How many s, p and d electrons does Bi⁷⁶⁺ have?

Bi⁷⁶⁺ (nitrogen-like bismuth) has 7 electrons and a fixed nucleus, with H = Σᵢ(−½∇ᵢ² − 83/rᵢ) + W (continuum, nonrelativistic, atomic units), where W sums 1/rᵢⱼ over 21 pairs. Let n count the electrons with orbital angular momentum l. Bound ⟨n⟩ in an exact ground state, of energy E.

Bounds are rounded outwards (lower ones down, upper ones up). The gap and percentages come from the printed numbers.

The Hartree–Fock determinant 1s² 2s² 2p³ ⁴S° gives E ≤ −10838.2. So for any number t, a lower bound L on H + tn gives, in the ground state, t⟨n⟩ ≥ L − E ≥ L + 10838.2. Smearing the 7 electrons to Gaussians of width s lowers their repulsion, and their difference from a screening charge (charges q shaped like exp(−r²/a²)) has a positive Coulomb energy. Dropping that square gives Onsager's inequality W ≥ Σᵢu(rᵢ) − D, with u(r) = maxₛ[Σq erf(r/√(a² + s²))/r − 1/(√(2π)s)] and D = ΣΣqq′/√(π(a² + a′²)). That leaves independent electrons, whose lowest levels we add up. At t = 0, (q, a) = (1.36, 0.017), (2.34, 0.041), (3.28, 0.08) gives D ≤ 389.13 (the unrounded sum of self-energies near 43.4, 53.3, 53.6 and cross terms near 80.9, 61.5, 96.3). At a few radii, with one term for each Gaussian and the smeared electron's self-energy last, adding the terms as rounded:

r | best s | u(r) | screened charge 83 − ru
0.01 | 0.014 | 65 + 60 + 45 − 28 = 142 | 81.6
0.02 | 0.017 | 52 + 56 + 44 − 23 = 129 | 80.4
0.05 | 0.029 | 26.2 + 39.4 + 39.0 − 13.8 = 90.8 | 78.5
0.1 | 0.053 | 13.4 + 22.6 + 28.2 − 7.5 = 56.7 | 77.3
0.2 | 0.11 | 6.7 + 11.5 + 15.8 − 3.6 = 30.4 | 76.9

Lower bounds on the filled levels of −½∇² − 83/r + u are 1s² −3313.83, 2s² −784.90, 2p³ −775.92, so E ≥ −10525.22 − 389.13 ≥ −10914.4. That gap, 76.2 or 0.70% of the upper bound's size, gets divided by t, so t can't be small, while a large t distorts the atom.

The term tn shifts every level of one l by t, so t > 0 bounds the count from below and t < 0 from above. Each time the screening is refitted and the levels are refilled. An l that the determinant leaves empty is only lowered. The table has the best t of a round series, and, if that gives information, a smaller and a larger one.

l | t | L | count
s | 1000 | −8895.8 | ≥ 1.94
s | 2000 | −6895.8 | ≥ 1.97
s | 5000 | −5350.4 | ≥ 1.09
s | −150 | −11514.4 | ≤ 4.51
s | −300 | −12114.4 | ≤ 4.26
s | −700 | −14332.7 | ≤ 5.00
p | 150 | −10464.4 | ≥ 2.49
p | 300 | −10014.4 | ≥ 2.74
p | 700 | −9581.8 | ≥ 1.79
p | −1000 | −15895.8 | ≤ 5.06
p | −2000 | −20895.8 | ≤ 5.03
p | −5000 | −40350.4 | ≤ 5.91
d | −150 | −10914.4 | ≤ 0.51
d | −300 | −10914.4 | ≤ 0.26
d | −700 | −12146.7 | ≤ 1.87

With the s levels raised by 2000, (q, a) = (1.39, 0.018), (2.4, 0.039), (3.17, 0.074) gives D ≤ 411.47 and, per electron, the lower bounds 1s² −1308.59, 2p⁵ −773.42, so H + tn ≥ −6484.28 − 411.47 ≥ −6895.8. Compared with t = 0, the filling has 2 more in 2p, with 2 fewer in 2s. Hence the s count is ≥ (−6895.8 + 10838.2)/2000 ≥ 1.97.

With the s levels lowered by 300, (q, a) = (1.36, 0.017), (2.34, 0.041), (3.27, 0.08) gives D ≤ 388.32 and, per electron, the lower bounds 1s² −3613.97, 2s² −1085.00, 2p³ −776.03, so H + tn ≥ −11726.03 − 388.32 ≥ −12114.4. The filling is that of t = 0. Hence the s count is ≤ (−12114.4 + 10838.2)/(−300) ≤ 4.26.

With the p levels lowered by 2000, (q, a) = (1.39, 0.018), (2.4, 0.039), (3.17, 0.074) gives D ≤ 411.47 and, per electron, the lower bounds 1s² −3308.59, 2p⁵ −2773.42, so H + tn ≥ −20484.28 − 411.47 ≥ −20895.8. Compared with t = 0, the filling has 2 more in 2p, with 2 fewer in 2s. Hence the p count is ≤ (−20895.8 + 10838.2)/(−2000) ≤ 5.03.

Taking the best rows, and that each count lies between 0 and 7:

l | determinant | certified
s | 2 + 2 | 1.97 to 4.26
p | 3 | 2.74 to 5.03
d | 0 | 0.00 to 0.26

The lower bounds account for 4.71 of the 7 electrons, or 67%. The table shows a positive mean count for s and p, and leaves that open for d.